Delsarte–Yudin bounds for 38 particles on a circle with the harmonic contact repulsion max(0, 1 − r/0.8)²

N = 38 classical particles lie on the unit circle in ℝ², and r is the chord between two. The energy E sums max(0, 1 − r/0.8)² over all 703 pairs, and E₀ is its minimum. Particles may coincide.

Bounds are rounded outwards (lower ones down, upper ones up). Gaps and the slack on the trial come from the printed bounds.

Write max(0, 1 − r/0.8)² as f(t), with t = x·y = 1 − r²/2. For a pair at the angle θ put P_k(t) = cos kθ. By the addition theorem, each structure factor S_k = 1 + (1/19) Σ_pairs P_k(t) is a sum of squares. For h = Σ c_k P_k,
E = 722 c₀ − 19 h(1) + Σ_pairs (f − h) + 19 Σ_(k≥1) c_k S_k,
so E₀ ≥ 722 c₀ − 19 h(1) if h ≤ f and c₁, c₂, … ≥ 0. Numerically f = 0.0856 + 0.166 P₁ + 0.150 P₂ + 0.127 P₃ + 0.101 P₄ + 0.0747 P₅ + 0.0524 P₆ + 0.0355 P₇ + 0.0242 P₈ + … No coefficient with 1 ≤ k ≤ 20 is below −10⁻⁵.

Linear programs find h, and interval arithmetic proves h ≤ f. The dual optimum (uncertified) gives a particle w partners at each contact point t, and its first negative S_k shows the least degree worth trying next. Up to degree 2 nothing beats h = 0 noticeably.
degree | t (w) with w ≥ 0.01 | f(t) | lower bound | next S_k ≤ −0.002 (k ≤ 38) | seconds
3 | −0.711 (18.8), 0.683 (18.2) | 0, 2×10⁻⁵ | 0.006 | S₄ = −36 | 0.07
4 | −1 (7.6), −0.317 (15.1), 0.788 (14.4) | 0, 0, 0.035 | 9.4 | S₅ = −36 | 0.08
5 | −0.867 (12.6), −0.01 (12.5), 0.847 (11.9) | 0, 0, 0.095 | 21.5 | S₆ = −36 | 0.08
7 | −0.925 (9.5), −0.388 (9.4), 0.371 (9.4), 0.909 (8.7) | 0, 0, 0, 0.218 | 35.98 | S₈ = −36 | 0.09
9 | −0.952 (7.5), −0.599 (7.5), −0.031 (7.3), 0.5 (5.2), 0.698 (3.2), 0.943 (6.4) | 0, 0, 0, 0, 0.001, 0.334 | 40.67 | S₁₀ = −30 | 0.05
12 | −1 (2.9), …, −0.126 (5.8), 0.346 (5.8), 0.738 (5.7), 0.96 (5.1) | 0, …, 0, 0, 0.009, 0.418 | 41.61 | S₁₃ = −35 | 0.1
38 | −1 (0.87), …, 0.807 (1.9), 0.888 (1.8), 0.948 (1.9), 0.986 (2) | 0, …, 0.05, 0.167, 0.356, 0.625 | 44.0839 | – | 0.2

The best of 300 descents has, numerically, the same distances around every particle, with t from −1 to 0.986. Its S_k start 0, 0, 0, 0, 0, 0, 0, 0. Its verified energy gives 44.0839 ≤ E₀ ≤ 44.1077. Random positions average 60.17, so the correlation energy (the amount that the upper bound saves) is 16.06. Relative to the correlation energy, the gap is 275% at degree 3, 216% at 4, 141% at 5, 51% at 7, 21% at 9, 16% at 12 and 0.15% at 38.

A short certificate is exactly
h = 0.07381 + 0.1438 P₁ + 0.1294 P₂ + 0.1077 P₃ + 0.0827 P₄ + 0.0581 P₅ + 0.0367 P₆ + 0.0204 P₇ + 0.0095 P₈ + 0.0032 P₉,
with h ≤ f proved on 29 subintervals. It has h(1) = 0.66531 against f(1) = 1, so E₀ ≥ 40.64. Its slack on the trial is 3.47. From unrounded values, the S_k supply under 0.1% of that. The table shares out the rest, assigning the trial's pairs to the nearest local minimum of f − h.
t | P₁, P₂, P₃, P₄, P₅, P₆, P₇, P₈, P₉ | f | h | pairs | share of slack
−0.951 | −0.951, 0.809, −0.587, 0.308, 0.001, −0.31, 0.589, −0.81, 0.952 | 0 | −0.00001 | 171 | 3.1%
−0.605 | −0.605, −0.268, 0.929, −0.856, 0.107, 0.727, −0.987, 0.467, 0.422 | 0 | −0.00006 | 114 | 2.0%
−0.03 | −0.03, −0.998, 0.09, 0.993, −0.149, −0.984, 0.208, 0.971, −0.267 | 0 | −0.00005 | 114 | 2.3%
0.5 | 0.5, −0.5, −1, −0.5, 0.5, 1, 0.5, −0.5, −1 | 0 | −0.00004 | 114 | 3.3%
0.698 | 0.698, −0.026, −0.734, −0.999, −0.66, 0.077, 0.768, 0.995, 0.621 | 0.00081 | 0.00080 | 76 | 9.5%
0.943 | 0.943, 0.778, 0.525, 0.212, −0.125, −0.448, −0.72, −0.91, −0.996 | 0.33403 | 0.33401 | 114 | 79.8%

The same h gives E₀ ≥ 0.036905N² − 0.332655N for every N.
N | lower | upper
36 | 35.85 | 38.80
37 | 38.21 | 41.42
38 | 40.64 | 44.1077
39 | 43.15 | 46.89
40 | 45.74 | 49.76